Ground state of 15 particles with the Yukawa repulsion exp(−2r)/r on a ring torus

15 identical classical particles lie on the torus (ρ − 2)² + z² = 1 (ρ is the distance from the z axis). Each of the 105 pairs adds v = exp(−2r)/r, with r the straight-line distance. Enclose the lowest energy E₀ over all configurations.

Bounds are rounded outwards (lower ones down, upper ones up). Gaps come from the printed bounds, and shares of the gap are rounded so that they add up.

The tangent in r² at r = 4.39 gives v ≥ 0.00020632 − 8.8882×10⁻⁶r² (rounded outwards). All points lie in a ball of squared radius 9, so Σ_pairs r² ≤ 2025, and E₀ ≥ 0.003. A regular 15-gon at ρ = 3 has the distances 1.247, 2.44, 3.527, 4.459, 5.196, 5.706, 5.967. Unrounded, they give v = 0.0661, 0.00311, 0.000245, 3.01×10⁻⁵, 5.90×10⁻⁶, 1.94×10⁻⁶, 1.10×10⁻⁶, so E₀ ≤ 1.043.

The best of 600 numerical descents (point group D3), with its particles grouped by place on the meridian, and with distances and energies from the unrounded positions:
particles | ρ | z | azimuths φ (°) | nearest r | Σv within
3 | 1.663 | 0.941 | 0 120 240 | 1.965 | 0.00328
3 | 2.784 | 0.62 | 70 190 310 | 1.987 | 0.00004
3 | 3 | 0 | 28 148 268 | 1.965 | 0.00002
3 | 2.784 | −0.62 | 107 227 347 | 1.987 | 0.00004
3 | 1.663 | −0.941 | 56 176 296 | 1.965 | 0.00328
Pairs between rows add 0.02300 (1 with 2), 0.03070 (1 with 3), 0.02878 (1 with 4), 0.01624 (1 with 5), 0.01923 (2 with 3), 0.01911 (2 with 4), 0.02878 (2 with 5), 0.01923 (3 with 4), 0.03070 (3 with 5), 0.02300 (4 with 5). The total, verified and rounded up, gives E₀ ≤ 0.2455.

Let K(x, x′) = Σ_m K_m(s, s′) cos m(φ − φ′), s being the place on the meridian. If each K_m is a positive semidefinite form in a few functions of s, then Σ_ij K, with i = j included, is a sum of squares. Subtracting it and sharing the one-body terms among the pairs gives E₀ ≥ 105 min [v − 2K(x, x′) + W(x) + W(x′)] with W = −K(x, x)/14. With functions adapted to the trial configuration above, a semidefinite program picks K at sampled positions, and the minimum is then bounded rigorously on small cells that cover all positions. Its dual, the relaxed optimum, is a pair distribution that no configuration need have. The table gives its (uncertified) particle count and mean z in zones cut midway between the rows above. Gaps are relative to 15a|v′(a)| = 0.747, with a = 1.96 the median nearest distance.
functions for m = 0, 1, … | relaxed optimum | lower bound | gap | seconds
4 2 1 | 0.07 at 0.82, 0.17 at 0.58, 14.39 at ≈0, 0.31 at −0.46, 0.06 at −0.78 | 0.033 | 28% | 5.5
4 3 2 1 1 | 1.89 at 0.92, 4.7 at 0.79, 1.87 at 0.01, 4.92 at −0.84, 1.62 at −0.91 | 0.1509 | 13% | 5.2
6 5 4 3 2 1 1 | 3.53 at 0.93, 3.05 at 0.59, 2.15 at −0.02, 2.92 at −0.68, 3.35 at −0.92 | 0.2217 | 3.2% | 5.6
8 7 7 5 4 3 3 2 1 1 | 2.86 at 0.9, 3.35 at 0.7, 2.54 at 0.01, 3.32 at −0.69, 2.93 at −0.91 | 0.2367 | 1.2% | 7.1
12 9 9 9 7 7 5 4 4 3 2 2 1 | 3.05 at 0.95, 2.8 at 0.67, 3.29 at ≈0, 2.83 at −0.67, 3.03 at −0.95 | 0.2426 | 0.39% | 16

Of the best kernel's gap of 0.0029 (with shares from unrounded values), 21% is the trial's Σ_ij K, led by m = 3 (10%), m = 0 (6%) and m = 9 (4%). Passing from sampled positions to whole cells loses 11%, and the rest is pairs above the minimum.

In all, 0.2426 ≤ E₀ ≤ 0.2455, a gap of 0.39% against the tangent's 32%.